Shooting with a truncated series for a quartic-plus-sextic potential in two dimensions

(a) A particle in two dimensions has H = −∇² + V with V = 2r⁶ + r⁴/4 (ħ²/2m = 1). E₀ is its lowest energy. Enclose E₀ with a few terms of a Taylor series.
(b) E₀ is its lowest energy with angular momentum ℓ = 1. The rest is as in (a).
(c) E₀ is its lowest energy with angular momentum ℓ = 2. The rest is as in (a).

(a) The ground state has no node, so work among radial states. Here ∇²ψ = ψ″ + ψ′/r, with weight r.

Solve (H − E)Pφ = 0 by a series P = Σcₙrⁿ with c₀ = 1, and cut it off, leaving (H − E)Pφ = Rφ. If P > 0 and R ≥ 0, Barta's inequality gives E₀ ≥ E. If R ≤ 0 up to a first zero of P, then Pφ cut off there is a trial state, and E₀ ≤ E.

With E = 5/2 and φ = e^(−3r²/2), n²cₙ = (6n − 17/2)cₙ₋₂ − 9cₙ₋₄ + (1/4)cₙ₋₆ + 2cₙ₋₈. So c₂ = (7/2)/4 = 7/8 and c₄ = (217/16 − 9)/16 = 73/256. Stopping there,
  P = 73r⁴/256 + 7r²/8 + 1 > 0
  R = 73r¹⁰/128 + 1865r⁸/1024 − 89r⁶/256 + 111r⁴/512 = (7921/56832)r⁴(r² − 111/89)² + 73r¹⁰/128 + 191173r⁸/113664 ≥ 0
so E₀ ≥ 5/2 = 2.5.

With E = 7/2 and φ = e^(−3r²/2), n²cₙ = (6n − 19/2)cₙ₋₂ − 9cₙ₋₄ + (1/4)cₙ₋₆ + 2cₙ₋₈. So c₂ = (5/2)/4 = 5/8, c₄ = (145/16 − 9)/16 = 1/256 and c₆ = (53/512 − 45/8 + 1/4)/36 = −2699/18432. Stopping there,
  P(2) = 1 + 5/2 + 1/16 − 2699/288 < 0
  −R = 2699r¹²/9216 + 2123r¹⁰/73728 − 5261r⁸/2048 + 129631r⁶/36864 = r⁶(r² − 2)²(2699r²/9216 + 17209/24576) + (1/2)r⁶(r² − 1)² + 559r⁸/9216 + 7945r⁶/36864 ≥ 0 up to r = 2
so E₀ ≤ 7/2 = 3.5.

So 2.50 ≤ E₀ ≤ 3.50, a gap of 31% of the zero-point energy. Numerically (uncertified) E₀ ≈ 3.191. On the same scale the lower bound misses it by 22%, and the upper by 9.7%.

(b) Writing ψ = re^(iθ)f(r) makes f a radial function in 4 dimensions, with ∇²f = f″ + 3f′/r and weight r³.

With E = 6 and φ = e^(−7r²/4), n(n + 2)cₙ = (7n − 6)cₙ₋₂ − (49/4)cₙ₋₄ + (1/4)cₙ₋₆ + 2cₙ₋₈. So c₂ = 8/8 = 1 and c₄ = (22 − 49/4)/24 = 13/32. Stopping there,
  P = 13r⁴/32 + r² + 1 > 0
  R = 13r¹⁰/16 + 269r⁸/128 − 349r⁶/128 + 21r⁴/8 = r⁴(r² − 1)²(13r²/16 + 21/8) + 141r⁸/128 + 219r⁶/128 ≥ 0
so E₀ ≥ 6.

With E = 8 and φ = e^(−3r²/2), n(n + 2)cₙ = (6n − 8)cₙ₋₂ − 9cₙ₋₄ + (1/4)cₙ₋₆ + 2cₙ₋₈. So c₂ = 4/8 = 1/2, c₄ = (8 − 9)/24 = −1/24 and c₆ = (−7/6 − 9/2 + 1/4)/48 = −65/576. Stopping there,
  P(2) = 1 + 2 − 2/3 − 65/9 < 0
  −R = 65r¹²/288 + 257r¹⁰/2304 − 385r⁸/192 + 145r⁶/72 = r⁶(r² − 3/2)²(65r²/288 + 49855/99648) + (12769/44288)r⁶(r² − 595/339)² ≥ 0 up to r = 2
so E₀ ≤ 8.

So 6.00 ≤ E₀ ≤ 8.00, a gap of 26% of the height above the bottom of the well. Numerically (uncertified) E₀ ≈ 7.673. On the same scale the lower bound misses it by 22%, and the upper by 4.3%.

(c) Writing ψ = r²e^(2iθ)f(r) makes f a radial function in 6 dimensions, with ∇²f = f″ + 5f′/r and weight r⁵.

With E = 12 and φ = e^(−3r²/2), n(n + 4)cₙ = (6n − 6)cₙ₋₂ − 9cₙ₋₄ + (1/4)cₙ₋₆ + 2cₙ₋₈. So c₂ = 6/12 = 1/2, c₄ = (9 − 9)/32 = 0, c₆ = (−9/2 + 1/4)/60 = −17/240, c₈ = (−119/40 + 1/8 + 2)/96 = −17/1920 and c₁₀ = (−153/320 + 51/80 + 1)/140 = 53/6400. Stopping there,
  P = 53r¹⁰/6400 − 17r⁸/1920 − 17r⁶/240 + r²/2 + 1 = (r² − 3)²(53r⁶/6400 + 49r⁴/1200 + 1913r²/19200 + 1/9) + 3433r⁴/28800 + 5183r²/19200 > 0
  R = 53r¹⁶/3200 − 1201r¹⁴/76800 − 8387r¹²/38400 + 2921r¹⁰/4800 = r¹⁰(r² − 3)²(53r²/3200 + 2921/43200) + 11143r¹⁴/691200 + 4403r¹²/115200 ≥ 0
so E₀ ≥ 12.

With E = 14 and φ = e^(−7r²/4), n(n + 4)cₙ = (7n − 7)cₙ₋₂ − (49/4)cₙ₋₄ + (1/4)cₙ₋₆ + 2cₙ₋₈. So c₂ = 7/12, c₄ = (49/4 − 49/4)/32 = 0 and c₆ = (−343/48 + 1/4)/60 = −331/2880. Stopping there,
  P(2) = 1 + 7/3 − 331/45 < 0
  −R = 331r¹²/1440 + 331r¹⁰/11520 − 29659r⁸/11520 + 10039r⁶/2880 = r⁶(r² − 2)²(331r²/1440 + 3161/3840) + (1/8)r⁶(r² − 773/960)² + 91759r⁶/819200 ≥ 0 up to r = 2
so E₀ ≤ 14.

So 12.00 ≤ E₀ ≤ 14.00, a gap of 15% of the height above the bottom of the well. Numerically (uncertified) E₀ ≈ 13.151. On the same scale the lower bound misses it by 8.8%, and the upper by 6.5%.